Proving the ground-state spin of a ligand-centred triangle of three spin-1 ions, with an extra electron as the hopping varies

The cluster has eight orbitals and 11 electrons, with model parameters in eV:
- ions A, B and C: orbitals d₁ and d₂ at ε = −12; U = 8, J = 1
- ligand L: orbitals x and y at ε = 0; no interaction
Each atom has Σ εᵢnᵢ + U Σ nᵢ↑nᵢ↓, plus Kanamori's (U − 5J/2)nᵢnⱼ − 2J Sᵢ·Sⱼ + J(c†ᵢ↑c†ᵢ↓cⱼ↓cⱼ↑ + h.c.) for each pair of its orbitals. The hopping −t Σσ (c†ᵢσ cⱼσ + h.c.) has t = 1.5 for A(d₁)–L(x); t = −0.75 for B(d₁)–L(x) and C(d₁)–L(x); t = 1.3 for B(d₁)–L(y); t = −1.3 for C(d₁)–L(y).

Let H(λ) be this Hamiltonian with every hopping multiplied by λ. E(S) is the finite model's lowest energy with 11 electrons and total spin S. Which spin is lowest at each point of 0.8 ≤ λ ≤ 2?

Lower bounds are rounded down, intervals where the spin is proved are rounded inwards, and those that contain a crossing outwards. Percentages come from the printed intervals.

Values on a grid prove nothing in between, but each E is a minimum of functions linear in λ, and so is concave. It therefore lies above the chord through any two lower bounds, between their points, and below the straight line ⟨H(λ)⟩ of any one trial state, whose slope is that state's hopping energy per unit λ. The lower bounds below come from verified Cholesky factorizations (the numbers of multiplets are 1008 for S = 1/2, 504 for S = 3/2 and 56 for S = 5/2; 3.1 s in all), and the lines from the lowest state at each point, rounded upwards.

λ | E(1/2) ≥ | line above E(1/2) | E(3/2) ≥ | line above E(3/2) | E(5/2) ≥ | line above E(5/2)
0.8 | −56.4181 | −53.8758 − 3.1777λ | −56.4723 | −54.125 − 2.934λ | −56.5562 | −54.1248 − 3.0392λ
1 | −57.1034 | −53.4456 − 3.6576λ | −57.1160 | −53.3136 − 3.8023λ | −57.1845 | −53.9559 − 3.2285λ
1.1 | −57.4794 | −53.2336 − 3.8597λ | −57.5079 | −53.0766 − 4.0283λ | −57.5108 | −53.8867 − 3.2945λ
1.2 | −57.8746 | −53.0272 − 4.0393λ | −57.9204 | −52.8619 − 4.2153λ | −57.8430 | −53.8259 − 3.3475λ
1.3 | −58.3384 | −50.9838 − 5.6573λ | −58.3498 | −52.6711 − 4.3681λ | −58.1800 | −53.7722 − 3.3905λ
1.31 | −58.3950 | −50.9667 − 5.6704λ | −58.3936 | −52.6533 − 4.3818λ | −58.2139 | −53.7671 − 3.3944λ
2 | −62.5512 | −49.949 − 6.301λ | −61.6359 | −51.8037 − 4.916λ | −60.6184 | −53.525 − 3.5466λ

The lines above E(1/2) from λ = 1.31 and 2 meet at λ ≈ 1.61386, at a height of −60.1179. The nearest rival chord, under E(3/2), is at −59.8214 there and clears both ends too, so S = 1/2 on that whole interval. Between λ = 1.1 and 1.2, the chord under E(3/2) minus the line −53.8867 − 3.2945λ above E(5/2) goes from 0.00275 to −0.0803, which gives S = 5/2 from 1.1 up to 1.1033. Between λ = 1.2 and 1.1, the chord under E(5/2) minus the line −52.8619 − 4.2153λ above E(3/2) goes from 0.07726 to −0.01207, which gives S = 3/2 from 1.2 down to 1.114. The points were chosen one at a time, each near the middle of a long stretch that was still open. Using every interval's chords and the lines from its two ends, they decide this much:

point added | proved | share of the range left open
0.8 and 2 | S = 5/2 on (0.8, 0.86); S = 1/2 on (1.55, 2) | 58%
1.2 | S = 5/2 on (0.8, 0.94); S = 3/2 on (1.13, 1.22); S = 1/2 on (1.45, 2) | 35%
1.3 | S = 5/2 on (0.8, 0.94); S = 3/2 on (1.13, 1.3); S = 1/2 on (1.32, 2) | 18%
1 | S = 5/2 on (0.8, 1.086); S = 3/2 on (1.117, 1.306); S = 1/2 on (1.312, 2) | 3.1%
1.1 | S = 5/2 on (0.8, 1.1033); S = 3/2 on (1.1044, 1.3068); S = 1/2 on (1.312, 2) | 0.53%
1.31 | S = 5/2 on (0.8, 1.1033); S = 3/2 on (1.1044, 1.3087); S = 1/2 on (1.309, 2) | 0.12%

The sextet and the quartet cross somewhere in 1.1033 ≤ λ ≤ 1.1044. At λ = 1.1 their lines' slopes are −3.2945 and −4.0283, so raising λ favours the quartet. The quartet and the doublet cross somewhere in 1.3087 ≤ λ ≤ 1.3090. At λ = 1.31 their lines' slopes are −4.3818 and −5.6704, so raising λ favours the doublet.